Exactly solvable pieces for the spin-5/2 Heisenberg model on a six-coordinated tetragonal net, J = (2/3, 1, 1/2)

Spins 5/2 sit on an infinite six-coordinated tetragonal net. Its 3D cell has eight sites (A1 to A8), and A5(1,0,0) is A5 shifted by (1,0,0) cells. Each cell's 24 bonds form three symmetry classes:
class 1, J₁ = 2/3: A1–A5(1,0,0), A1–A6(−1,2,0), A2–A3(1,0,0), A2–A4(0,−1,0), A3–A8(0,−1,0), A4–A8(1,0,−1), A5–A7(−1,2,−1), A6–A7(1,0,0) (making chains)
class 2, J₂ = 1: A1–A2, A1–A2(−1,0,0), A3–A6, A3–A6(0,1,0), A4–A5, A4–A5(0,−1,0), A7–A8, A7–A8(1,0,0) (making chains)
class 3, J₃ = 1/2: A1–A5, A1–A6(−1,1,0), A2–A3, A2–A4, A3–A8, A4–A8(0,0,−1), A5–A7(−1,1,−1), A6–A7 (making chains)
H = Σ J Sᵢ·Sⱼ counts each bond once, with ħ = 1. Bound the ground-state energy per site, e.

Decimal bounds are rounded outwards (lower ones down, upper ones up). Gaps and percentages come from the printed numbers.

Let cₖ be the mean of ⟨S·S⟩ over class k. The classes have 1, 1 and 1 bonds per site, so e = (2/3)c₁ + c₂ + (1/2)c₃. An operator inequality on a small piece, averaged over its symmetry copies, constrains c₁, c₂ and c₃ in any state. Minimizing e under such constraints gives a lower bound. A piece's sites are numbered as listed, and a sum of spins shares its letter with its quantum number.

Single bonds allow −35/4 ≤ c₁, c₂, c₃ ≤ 25/4, so e ≥ −455/24, with the optimum c = (−35/4, −35/4, −35/4).

Stars.
(a) On the four-arm star {A1, A2, A5, A2(−1,0,0), A6(−1,1,0)}, K = S₂+S₃+S₄+S₅ and T = S₁+K give S₁·K = (1/2)T(T+1) − (1/2)K(K+1) − 35/8, with minimum −55/2 at (K, T) = (10, 15/2) (next −25 at (9, 13/2), then −45/2 at (8, 11/2)). Its bonds 1–2, 1–4 (class 2) and 1–3, 1–5 (class 3) give 2c₂ + 2c₃ ≥ −55/2, which the last optimum's −35 violates.
(b) The four-arm star {A1, A2, A2(−1,0,0), A5(1,0,0), A6(−1,2,0)} has the levels of (a). Its bonds 1–4, 1–5 (class 1) and 1–2, 1–3 (class 2) give 2c₁ + 2c₂ ≥ −55/2, which the last optimum's −35 violates.
(c) On the six-arm star {A1, A2, A5, A2(−1,0,0), A5(1,0,0), A6(−1,1,0), A6(−1,2,0)}, K = S₂+…+S₇ and T = S₁+K give S₁·K = (1/2)T(T+1) − (1/2)K(K+1) − 35/8, with minimum −40 at (K, T) = (15, 25/2) (next −75/2 at (14, 23/2), then −35 at (13, 21/2)). Its bonds 1–5, 1–7 (class 1), 1–2, 1–4 (class 2) and 1–3, 1–6 (class 3) give 2c₁ + 2c₂ + 2c₃ ≥ −40, which the last optimum's −105/2 violates.
By (a), (b) and (c), e = (1/6)(2c₂ + 2c₃) + (1/4)(2c₁ + 2c₂) + (1/12)(2c₁ + 2c₂ + 2c₃) ≥ −55/12 − 55/8 − 10/3 = −355/24, now at c = (−25/4, −15/2, −25/4).

Complete multipartite pieces.
(d) On the square {A1, A3, A2, A2(−1,0,0)} (opposite corners first), K = S₁+S₂, L = S₃+S₄ and T = K+L give K·L = (1/2)T(T+1) − (1/2)L(L+1) − (1/2)K(K+1), with minimum −30 at (K, L, T) = (5, 5, 0) (next −29 at (5, 5, 1)). Its bonds 2–4 (class 1), 1–3, 1–4 (class 2) and 2–3 (class 3) give c₁ + 2c₂ + c₃ ≥ −30, which the last optimum's −55/2 satisfies.
They gain nothing, as c = (−25/4, −15/2, −25/4) still satisfies both inequalities kept for these pieces. The other is 2c₂ + 2c₃ ≥ −30, from equal weights on the square {A1, A4, A2, A5} (opposite corners first).

Trial states give upper bounds.
Put A2, A5, A6 and A8 down and A1, A3, A4 and A7 up in every cell. Then 8 of 8, 8 of 8 and 8 of 8 bonds are antiparallel, so c = (−25/4, −25/4, −25/4) and e ≤ −325/24 < −13.5416.
On each antiparallel bond, with i up and j down, now apply exp(−2iθ SˣᵢSʸⱼ), and write s = sin θ, u = cos θ. These gates commute, and a partner of spin S shortens a site's mean spin by u^(2S). Summing 2S over a site's partners gives m = 30. With g = uᵐ⁻¹, a gated bond's ⟨S·S⟩ is multiplied by gᵢgⱼ + s(gᵢ + gⱼ):
  c₁ = −(25/4)u⁵⁸ − (25/2)su²⁹
  c₂ = −(25/4)u⁵⁸ − (25/2)su²⁹
  c₃ = −(25/4)u⁵⁸ − (25/2)su²⁹
At s = 0.03, c ≈ (−6.45905, −6.45905, −6.45905) and e ≤ −13.9946.

Each row keeps the pieces above it, except in the last column. Gaps run from the exact fractions above to the −13.9946 of the gated state, relative to its magnitude.
pieces added | inequalities kept for these pieces (the strongest for each left side) | e ≥ | gap | e ≥ from these and single bonds
single bonds | 6 | −18.9584 | 35% | −18.9584
stars | 16 | −14.7917 | 5.7% | −14.7917
complete multipartite pieces | 2 | −14.7917 | 5.7% | −16.4584
The last column also rests on:
  for complete multipartite pieces, e = (1/6)c₁ + (1/2)(c₁ + 2c₂ + c₃) ≥ −35/24 − 15 = −395/24
Of the inequalities kept in all rows together, 13 aren't printed above, as no bound in the table needs them.

So −14.7917 ≤ e ≤ −13.9946. The gated state leaves slack 1.6638 in (a), 1.6638 in (b) and 1.2457 in (c). Multiplied by 1/6, 1/4 and 1/12, that is 35%, 52% and 13% of the gap of 0.7971. With e ≤ −13.9946, single bonds and the lettered inequalities force −8.642 ≤ c₁ ≤ −4.116; c₂ ≤ −5.108; −7.845 ≤ c₃ ≤ −3.822.

Varying J₁ alone also uses:
  2c₂ + c₃ ≥ −85/4, from equal weights on the three-arm star {A1, A2, A5, A2(−1,0,0)}
  2c₁ + c₃ ≥ −85/4, from equal weights on the three-arm star {A1, A5, A5(1,0,0), A6(−1,2,0)}
The bound is then a broken line:
J₁ | optimal c | e ≥
0 to 1 | (−25/4, −15/2, −25/4) | −85/8 − (25/4)J₁
1 to 2 | (−15/2, −25/4, −25/4) | −75/8 − (15/2)J₁